The head of the 1 ← 0 band of ¹³³Cs¹⁴N

For the ³Σ⁻ state of ¹³³Cs¹⁴N, with electron spin ignored, let ρ = r/(2.781 Å) > 0 be the scaled bond length and z = 1 − 1/ρ. At rotational quantum number J, in cm⁻¹,

H_J = 0.1721(−d²/dρ² + J(J + 1)/ρ²) + V, V = 92000z² − 145000z³ − 86000z⁴ + 79000z⁵ + 1700000z⁶.

The constant B = 0.1721 belongs to the reduced mass 12.668 u. V was fitted to B3LYP/def2-TZVPP energies from 2.44 to 3.44 Å (rms error 1 cm⁻¹ about its unrounded minimum) and made to keep a single well outside that range; the rounded numbers define H_J.

Its eigenvalues are E(v, J), v = 0, 1, …. The R branch has lines R(J) = E(1, J + 1) − E(0, J). Find a J at which they stop rising and turn back, and prove it. All claims are about this model, not about experiment.

Bounds, including derived ones, are rounded outwards (lower ones down, upper ones up). Widths come from the rounded bounds, not all of which are printed.

An uncertified grid solution has rotational constants B₀ = 0.171186 and B₁ = 0.169343. With m = J + 1 the lines are then near 246.94 + 0.340529m − 0.001843m², highest at J ≈ 91.4. The centrifugal term −4Dm³, with D = 0.1721²/92000 = 3.22×10⁻⁷, moves this to 83.8, and the grid's own lines peak at J = 81. A proof needs opposite signs for

R(81) − R(80) = E(1, 82) − E(1, 81) − E(0, 81) + E(0, 80),
R(82) − R(81) = E(1, 83) − E(1, 82) − E(0, 82) + E(0, 81).

Upper bounds alone decide neither. Sharp lower bounds up to v = 1 need a rough one on v = 2. Sturm's theorem gives V ≥ 54600(z + 0.005)² − 4 on z < 1. This Kratzer potential has the exact levels 54600·1.005²·(1 − g/n²) − 4, with g = 54600/0.1721 = 317257.408 and n = v + ½ + √(g + (J + ½)²). Hence E(2, 80) ≥ 1571.6 (n = 571.479489), E(2, 81) ≥ 1598.3 (n = 571.621831), E(2, 82) ≥ 1625.3 (n = 571.765894) and E(2, 83) ≥ 1652.6 (n = 571.911678).

At J = 82, the 2 functions ρ^(703.6 + k) exp(−690ρ), k = 0, 1, have Ritz values θ = 1275.21, 1509.55, rounded up. The residuals (H − θᵢ)φᵢ of the Ritz vectors have the Gram matrix

G ≈ [45.23, −20.16; −20.16, 169.6].

The distances to 1625.3 are d = 350.1, 115.8. Lehmann's lower bounds are the eigenvalues of the matrix form of Temple's formula,

θᵢδᵢⱼ − Gᵢⱼ/√(dᵢdⱼ) ≈ [1275.08, 0.10; 0.10, 1508.08],

namely E(0, 82) ≥ 1275.08 and E(1, 82) ≥ 1508.07.

The table's first two rows take their upper bounds from ρ^703.6 to ρ^704.6, times exp(−690ρ), and each later row adds one power at either end. Widths of enclosures are relative to 2B = 0.3442, the spacing of lines near the band's origin. Bounds that are not printed are kept to 7 decimals. Lehmann's times leave out optimizing the Kratzer potential and the exponents.

lower bounds | width of E(0, 82) | width of E(1, 82) | R(81) − R(80) | R(82) − R(81) | time
Kratzer | 7620% | 20900% | [−98, 99] | [−98, 99] | 200 ms
Lehmann, 2 functions | 38% | 430% | [−1.7, 1.7] | [−1.7, 1.7] | 30 ms
Lehmann, 4 functions | 0.49% | 410% | [−1.5, 1.5] | [−1.5, 1.5] | 30 ms
Lehmann, 6 functions | 0.058% | 1.1% | [−0.0020, 0.0063] | [−0.0067, 0.0014] | 30 ms
Lehmann, 8 functions | 0.00020% | 0.051% | [0.00194, 0.00228] | [−0.00290, −0.00250] | 40 ms
Lehmann, 10 functions | 2.9×10⁻⁵% | 0.0019% | [0.002114, 0.002128] | [−0.002692, −0.002677] | 40 ms

Both signs are first decided with 8 functions. The last row gives

J | E(0, J) | E(1, J + 1) | R(J)
80 | [1220.7619735, 1220.7619736] | [1482.2675423, 1482.2675488] | [261.5055687, 261.5055753]
81 | [1247.7962863, 1247.7962864] | [1509.3039757, 1509.3039824] | [261.5076893, 261.5076961]
82 | [1275.1465708, 1275.1465709] | [1536.6515754, 1536.6515824] | [261.5050045, 261.5050116]

So the R branch of ¹³³Cs¹⁴N turns back at J = 81, about 14.6 cm⁻¹ above the band's origin. The rigid estimate 91.4 is 10 lines too late, and the corrected one, 83.8, is 3 lines too late.

Gaps and ratios use the printed bounds unless stated. Intermediate decimals and uncertified values are each rounded from full precision, but the formula for the lines and both estimates of J use the printed constants.